Freezing one spin at a time: a lower bound for a C₁₄H₁₄ dication with one hexagon in the Hubbard model

The neutral parent is C₁₄H₁₄, with the SMILES [CH2]C(=C)c1ccc([CH2])c(C=CC=C)c1. Its 14 carbons, numbered in that order, have one π orbital each, and the 14 bonds are 1–2–3, 4–5–6–7–8, 9–10–11–12–13, 2–4, 4–14, 7–9 and 9–14. The Hamiltonian is H = −t Σ hᵢⱼ + U Σ nᵢ↑nᵢ↓, where hᵢⱼ = Σσ (c†ᵢσ cⱼσ + h.c.) hops along a bond. Here t = 1 and U = 6, so energies are in units of t.

We bound E₀, the lowest energy of this finite lattice model with 12 π electrons, from below using only 14×14 matrices.

Bounds are rounded outwards (lower ones down, upper ones up), unless marked “about”. Gaps and percentages come from the printed numbers.

The Hückel levels are ±2.316, ±1.852, ±1.600, ±1.160, ±1, ±0.548 and 0 (twice), so 12 free electrons close a shell below a gap of 0.548. Minimizing the one-body part and the interaction separately gives about −16.95. From above, the best determinant found, which breaks spin symmetry with |n↑ − n↓| up to 0.94, gives −6.385 and a matrix-product state of bond dimension 200 gives E₀ ≤ −8.440, a correlation energy of 2.055.

Every multiplet has a state with six electrons of each spin. Write H = H↑ + H↓, where H↑ has the up spins' one-body terms and half of the interaction. The down electrons don't move in H↑ (a Falicov–Kimball model), so its minimum is found by freezing them on six atoms, raising those by 3, and filling the lowest six levels. H↓ has the same minimum. There are 3,003 patterns, in 2,211 symmetry classes, and all were bounded in interval arithmetic in 0.2 s. These are the lowest eight and the highest two. A bond is cut if just one of its ends holds a frozen electron.

frozen on | equivalent patterns | bonds cut | moving electrons there | energy ≥
{1, 3, 6, 8, 11, 13} | 1 | 8 | 0.46 | −5.3324
{1, 3, 4, 8, 11, 13} | 1 | 9 | 0.49 | −5.2496
{1, 3, 6, 8, 9, 13} | 1 | 9 | 0.49 | −5.2402
{1, 3, 4, 6, 8, 13} | 1 | 9 | 0.49 | −5.2391
{1, 3, 8, 9, 11, 13} | 1 | 9 | 0.50 | −5.2299
{1, 3, 5, 8, 11, 13} | 1 | 8 | 0.48 | −5.1515
{1, 3, 4, 8, 9, 13} | 1 | 10 | 0.52 | −5.1484
{1, 3, 8, 11, 13, 14} | 1 | 8 | 0.48 | −5.1446
{2, 4, 7, 9, 10, 12} | 1 | 10 | 0.70 | −3.6528
{2, 5, 7, 10, 12, 14} | 1 | 14 | 0.79 | −3.6317

With {1, 3, 6, 8, 11, 13} frozen, the filled levels are −2.115, −1.545, −0.699, −0.503, −0.370 and −0.100, and the next is 1.208. Before rounding, the filled levels add up to the table's first energy, so E₀ ≥ 2×(−5.3324) = −10.6648. That closes 74% of the distance from −16.95 to the upper bound and leaves 108% of the correlation energy.

Nothing yet makes the frozen and the moving electrons share one density, as the two spins do at Sᶻ = 0 in any multiplet. Adding Σ wᵢ(nᵢ↑ − nᵢ↓) to H↑ and subtracting it from H↓ leaves H unchanged, and keeps the halves mirror images. A moving electron now pays wᵢ and a frozen one −wᵢ. The table gives mean densities per spin and atom for the pattern above, each rounded on its own, and tuned values of w, with w₁ = 0.

equivalent atoms | frozen | moving | trial state | w
1, 3 | 1 | 0.06 | 0.48 | 0
2 | 0 | 0.78 | 0.44 | 0.21
4 | 0 | 0.47 | 0.39 | 0.19
5 | 0 | 0.74 | 0.43 | 0.13
6 | 1 | 0.11 | 0.42 | 0.13
7 | 0 | 0.75 | 0.42 | 0.21
8 | 1 | 0.05 | 0.45 | 0
9 | 0 | 0.47 | 0.40 | 0.19
10 | 0 | 0.78 | 0.40 | 0.1
11 | 1 | 0.11 | 0.40 | 0.12
12 | 0 | 0.87 | 0.43 | 0.14
13 | 1 | 0.07 | 0.45 | 0.02
14 | 0 | 0.68 | 0.41 | 0.09

lowest patterns now | bonds cut | filled levels' sum ≥ | Σw over the pattern | energy ≥
{2, 7, 8, 10, 12, 13} | 8 | −4.0694 | 0.68 | −4.7494
{1, 2, 6, 8, 11, 12} | 7 | −4.1490 | 0.6 | −4.7490
{1, 2, 7, 10, 12, 13} | 8 | −4.0673 | 0.68 | −4.7473
{1, 3, 4, 6, 7, 14} | 8 | −4.1258 | 0.62 | −4.7458
{1, 2, 5, 10, 12, 13} | 7 | −4.1450 | 0.6 | −4.7450
{6, 8, 9, 10, 12, 13} | 7 | −4.1649 | 0.58 | −4.7449

So E₀ ≥ 2×(−4.7494) = −9.4988, and the gap shrinks by 52%, to 52% of the correlation energy. For other U and electron numbers N the same steps give:

U | N | a lowest pattern at w = 0 | bonds cut | E₀ ≥ | with tuned w | E₀ ≤ (determinant)
−4 | 12 | {2, 5, 7, 10, 12, 14} | 14 | −33.201 | −32.697 | −30.473
0.5 | 12 | {1, 3, 6, 8, 11, 13} | 8 | −15.966 | −15.701 | −15.608
2 | 12 | {1, 3, 6, 8, 11, 13} | 8 | −13.712 | −12.867 | −11.660
4 | 12 | {1, 3, 6, 8, 11, 13} | 8 | −11.826 | −10.736 | −8.109
8 | 12 | {1, 3, 6, 8, 11, 13} | 8 | −9.907 | −8.758 | −5.498
16 | 12 | {1, 3, 6, 8, 11, 13} | 8 | −8.504 | −7.632 | −4.491
6 | 10 | {1, 3, 8, 10, 13} | 6 | −12.589 | −11.221 | −7.951
6 | 14 | {2, 4, 6, 8, 9, 11, 13} | 13 | −7.006 | −7.006 | −4.504